Band minimum with Rashba spin–orbit coupling, in a rectangular lattice with plane group p2mg

A spin-½ particle in the infinite plane has H = p² + 1.5 p₁σy − 1.5 p₂σx + V, where p₁ and p₂ are the components of −i∇ along ∇x and across it (on the side of ∇y), and

V = 0.4 C₁ − 0.3 C₂ + 0.2 C₃
C₁ = cos y
C₂ = sin x sin y
C₃ = cos 2x

The coordinates are the phases bᵢ·r of the cell's reciprocal basis, so ∇² = ∂x² + 1.5∂y², with energies in units of ħ²b₁²/2m. Reciprocal vectors G = (h, j) have integer entries, and |G|² = h² + 1.5j². Bound its least energy E₁ over all Bloch vectors.

Bounds are rounded outwards (lower ones down, upper ones up), and squared distances are rounded up. Percentages come from the printed numbers.

Term by term V ≥ −(0.4×1 + 0.3×1 + 0.2×1) = −0.9, and subdividing the cell proves V ≥ v = −0.701. First bound E₀, the least energy of p² + V, whose eigenfunction is positive and so fully symmetric.

function | t = p² | mean square
f₁ = 1 | 0 | 1
f₂ = cos y | 1.5 | 1/2
f₃ = sin x sin y | 2.5 | 1/4
f₄ = cos 2x | 4 | 1/2
f₅ = cos 2x cos y | 5.5 | 1/4
f₆ = cos 2y | 6 | 1/2
f₇ = sin x sin 2y | 7 | 1/4

C₁f₁ = f₂
C₂f₁ = f₃
C₃f₁ = f₄
Vf₁ = 0.4 f₂ − 0.3 f₃ + 0.2 f₄
C₁f₂ = (1/2) f₁ + (1/2) f₆
C₂f₂ = (1/2) f₇
C₃f₂ = f₅
Vf₂ = 0.2 f₁ + 0.2 f₅ + 0.2 f₆ − 0.15 f₇

Orthogonal to f₁ and f₂, p² + V ≥ t + v ≥ 2.5 − 0.701 = 1.799. So E = −0.07 is a lower bound if the Schur complement of p² + V − E on f₁ and f₂ is nonnegative. Each other function lowers that by at most the product of its couplings over t + v − E, which leaves [[a, b], [b, c]], with
a = 0.07 − 0.0225/1.869 − 0.02/3.369 ≥ 0.052
c = 0.785 − 0.01/4.869 − 0.02/5.369 − 0.005625/6.369 ≥ 0.7783
b = 0.2
As a > 0 and ac ≥ b², E₀ ≥ −0.07. From above, f₁ + u f₂ has energy (0.4 u + 0.75 u²)/(1 + 0.5 u²), and u = −0.26 gives E₀ ≤ −0.051. More functions give −0.0662 ≤ E₀ ≤ −0.0661.

Without V the least energy is min [p² − 1.5 |p|] = −0.5625, so E₁ ≥ −1.264. Multiplying the minimizing spinor plane wave by that eigenfunction gives E₁ ≤ E₀ − 0.5625 ≤ −0.628. Completing squares, H = (p₁ + 0.75σy)² + (p₂ − 0.75σx)² − 1.125 + V. A gauge field, even a matrix one, can't bring the kinetic energy below that of the spinor's modulus, so this diamagnetic inequality gives E₁ ≥ E₀ − 1.125 ≥ −1.192. Or give a share s of p² to the spin terms and the rest to V, and add the two parts' least energies. These rows include the best of s = 0.1, 0.2, …, 0.9:

s | spin part ≥ | lattice part ≥ | E₁ ≥
0.6 | −0.938 | −0.149 | −1.087
0.8 | −0.704 | −0.240 | −0.944

V's symmetries, with the spin turned to match, and time reversal leave 1/4 of the zone, a quadrilateral with corners Γ = (0, 0), X = (1/2, 0), Y = (0, 1/2) and S = (1/2, 1/2). Keep 82 spinor waves, and use H ≥ p² − 1.5 |p| − 0.701 on the rest, with |p| ≥ |G| − max |k|, in a Schur complement at energy 0.7, to get a lower matrix. Cut the domain into cells, and let μ be the lower matrix's least eigenvalue at k, which is at most the lowest band there. For any point c, μ − |k − c|² is concave in k, so its least value at the corners bounds the whole cell. With rounded entries, eight triangles give E₁ ≥ −0.752:

corners | μ there | c | squared distance to c | least difference
Γ, Y, (1/4, 1/4) | −0.631, −0.643, −0.713 | (0.09, 0.26) | 0.110, 0.095, 0.026 | −0.741
Γ, X, (1/4, 1/4) | −0.631, −0.666, −0.713 | (0.29, 0.13) | 0.110, 0.070, 0.024 | −0.741
(1/4, 1/4), Y, (1/4, 1/2) | −0.713, −0.643, −0.725 | (0.25, 0.39) | 0.030, 0.081, 0.019 | −0.744
(1/4, 1/4), (1/4, 1/2), (3/8, 3/8) | −0.713, −0.725, −0.736 | (0.29, 0.39) | 0.031, 0.020, 0.008 | −0.745
(1/4, 1/4), X, (1/2, 1/4) | −0.713, −0.666, −0.707 | (0.36, 0.18) | 0.020, 0.069, 0.027 | −0.735
(1/4, 1/4), (1/2, 1/4), (3/8, 3/8) | −0.713, −0.707, −0.736 | (0.36, 0.34) | 0.025, 0.032, 0.003 | −0.739
(3/8, 3/8), (1/4, 1/2), S | −0.736, −0.725, −0.741 | (0.41, 0.47) | 0.015, 0.027, 0.010 | −0.752
(3/8, 3/8), (1/2, 1/4), S | −0.736, −0.707, −0.741 | (0.48, 0.42) | 0.015, 0.044, 0.010 | −0.751

Ritz's value at (27/64, 1/2), found by the bisection below, gives E₁ ≤ −0.743951. The slack is the distance to the best upper bound, as a share of E₀ − E₁ ≈ 0.678. Now bisect the worst cell repeatedly, each half keeping its parent's bound if that is better. Here the corner values and distances aren't rounded.

method | E₁ ≥ | slack | time
diamagnetic | −1.192 | 66% | –
sharing, s = 0.8 | −0.944 | 30% | –
two triangles | −0.847 | 15% | 12 ms
eight triangles | −0.7507 | 1.0% | 66 ms
30 triangles | −0.744031 | 0.012% | 0.3 s

So −0.744031 ≤ E₁ ≤ −0.743951. At Γ the band is at least −0.631, so the minimum isn't there. The spin terms gain between 1.20 and 1.21 times what they do without V. At other couplings:

spin–orbit terms times | E₀ − E₁ | without V | a near-best k
0.5 | [0.159, 0.160] | 0.141 | (0.35, 0.10)
1 | [0.677, 0.678] | 0.563 | (0.42, 0.50)
1.5 | [1.434, 1.436] | 1.266 | (0.03, 0.50)